A donor with mass ratio 0.25, odd in z: a moment bootstrap for the energy, and which identities to add

An electron moves at distance r from a charge 1 fixed at the origin, and at distance ρ from the z axis. Its mass is 0.25 along z and 1 across, so throughout, the z terms of ∇² and of products of gradients are divided by 0.25. E is the lowest level with angular momentum 0 about the z axis that is odd in z. In the crystal's effective atomic units
  H = −∇²/2 + V, with V = −1/r.
A large variational calculation gives E ≈ −0.0502445 (computed), and the continuum for this symmetry starts at 0. The task is to prove a lower bound without a basis set.

The configurations are 0 ≤ ρ ≤ r. The lowest state is unique and has no nodes beyond those that its symmetry forces, so it is χ times a function of r and ρ, where χ = z. As ∇²χ = 0, ∇²(χf) = χΔf, where Δf = ∇²f + 2∇χ·∇f/χ. Then
  |∇r|² = 4 − 3ρ²/r², |∇ρ|² = 1, ∇r·∇ρ = ρ/r, Δr = 10/r + 3ρ²/r³, Δρ = 1/ρ.

Let ψ be the lowest state, ⟨X⟩ the mean of X with weight |ψ|², and g = ∇ ln(ψ/χ). For any function f, ⟨f(H − E)⟩ = 0, which after integrating by parts reads
  ⟨f|g|²/2 + f(V − E) − Δf/4⟩ = 0.
For any vector field Y, integrating by parts gives
  ⟨Y·g + div Y/2⟩ = 0,
where div includes the weight |χ|², so that div(h∇v) = ∇h·∇v + hΔv. Here Y and ∇f must stay bounded near the charges, have no jumps, and grow at most like a power, so that no boundary term is left. The bootstrap keeps a few of these identities, forgets that they come from a wave function, and allows any probability distribution of the configuration and of g that satisfies them. The bound is the lowest energy of any allowed distribution. An identity that this distribution already satisfies can't improve it alone. One that it violates may not either, if other distributions tie with it. To prove a bound, add the identities with multipliers, so that f and Y become sums, and κ multiplies the virial theorem, ⟨|g|²/2 − V′/2⟩ = 0, where V′ is the derivative of V with respect to a dilation, which multiplies each term by its degree in length. Completing the square in g gives
  ⟨f(V − E) − κV′/2 − Δf/4 + div Y/2 − |Y|²/(2(f + κ))⟩ ≤ 0, provided that f ≥ 0 and f + κ ≥ 0.
So if the function in these brackets is nowhere negative with E₀ in place of E, then (E − E₀)⟨f⟩ ≥ 0, and E ≥ E₀. “Proved” means that this was verified rigorously for all configurations by Bernstein subdivision. Proved bounds are rounded down, and the gaps and their percentages come from the bounds and E as printed. Limits are for ε → 0⁺, and a vanishing probability can still add to a mean that is large there. The distributions are rounded, so they meet even the kept identities only to within about 3% of their terms.

Each round scans a list of 17 simple identities for single additions, taking each f with its matching Y. It also looks for groups, by adding all the identities up to some degree and, if they gain, dropping the least useful in turn. It sets aside additions that gain too little, are numerically doubtful, or would bring more than 6 new identities or 17 in all. Of the rest it keeps the one with the largest estimate of ln(old gap/new gap)/(n + 1), even if another has a better bound. Here n is the number of identities added, and the gap is to the computed E. Any other additions shown are picked afterwards, and only if their bounds are worse and don't nearly tie. The tests on the distributions also come afterwards, and play no part in the choice.

Start with (1) and (2):
  (1) f = 1: ⟨|g|²⟩/2 − ⟨1/r⟩ − E = 0.
  (2) Y = ∇r: ⟨∇r·g⟩ + 5⟨1/r⟩ + 3⟨ρ²/r³⟩/2 = 0.
With f = 1 and Y = 0.2∇r, E ≥ −0.08 is proved, which leaves a gap of 0.030 to the computed E.
The allowed distribution with the lowest energy is about this one (computed), which no wave function has:
  probability 1 at r = 10, ρ = 0 (along the axis), with g = −0.2∇r
  probability 0.06ε at r = ε, ρ = 0 (at the origin, along the axis), with g = −0.2∇r

Round 1. Some of the candidate identities, tested on this distribution with E = −0.08:
  (3) The virial theorem, from ⟨[H, G]⟩ = 0 for the generator G of dilations: ⟨|g|²⟩/2 − ⟨1/r⟩/2 = 0.
    Here the left side is 0.0800 − 0.0800 ≈ 0.0000.
  (4) Y = ρ∇ρ: ⟨ρ∇ρ·g⟩ + 1 = 0.
    Here the left side is 0 + 1.00 ≈ 1.00.
  (5) f = r: ⟨r|g|²⟩/2 − 5⟨1/r⟩/2 − 3⟨ρ²/r³⟩/4 − 1 − E⟨r⟩ = 0.
    Here the left side is 0.80 − 0.40 + 0 − 1.00 + 0.80 ≈ 0.20.
  (6) Y = r∇r: ⟨r∇r·g⟩ + 7 = 0.
    Here the left side is −8.00 + 7.00 ≈ −1.00.
Adding identities to those kept so far would give (computed):
  (3): no gain (meaning under about 1% of what is left to gain)
  (4), (5) and (6): E ≥ −0.0682
Keep (4), (5) and (6). Leaving one of them out would give, for example (computed):
  (4) and (5) alone: no gain
  (5) and (6) alone: no gain
With f = 1 + 0.49r and Y = (0.48 + 0.09r)∇r + 0.091ρ∇ρ, E ≥ −0.0683 is proved, which leaves a gap of 0.018.
The allowed distribution with the lowest energy is about this one (computed), which no wave function has:
  probability 1 at r = 4.5, ρ = 0 (along the axis), with g = −0.276∇r
  probability 2.7ε at r = 1/ε, ρ = 1/ε (far away, perpendicular to the axis), with g = −0.184∇r − 0.186∇ρ
  probability 1.3ε at r = 1/ε, ρ = 0 (far away, along the axis), with g = −0.184∇r

Round 2. Some of the candidate identities, tested on this distribution with E = −0.0683:
  (7) f = ρ²: ⟨ρ²|g|²⟩/2 − 1 − ⟨ρ²/r⟩ − E⟨ρ²⟩ = 0.
    Here the left side tends to +∞.
  (8) Y = ρ²∇r: ⟨ρ²∇r·g⟩ + 6⟨ρ²/r⟩ + 3⟨ρ⁴/r³⟩/2 = 0.
    Here the left side tends to −∞.
Adding identities to those kept so far would give (computed):
  (7) and (8): E ≥ −0.0558
Keep (7) and (8). Leaving one of them out would give, for example (computed):
  (7) alone: E ≥ −0.0562
With f = 1 + 0.12r + 0.011ρ² and Y = (0.265 + 0.02r + 0.0002ρ²)∇r + 0.063ρ∇ρ, E ≥ −0.056 is proved, which leaves a gap of 0.0058.
One more round was tried, but did not end in a better proved bound.

With 7 identities, the gap is 19% of the first one, and 11% of the binding energy.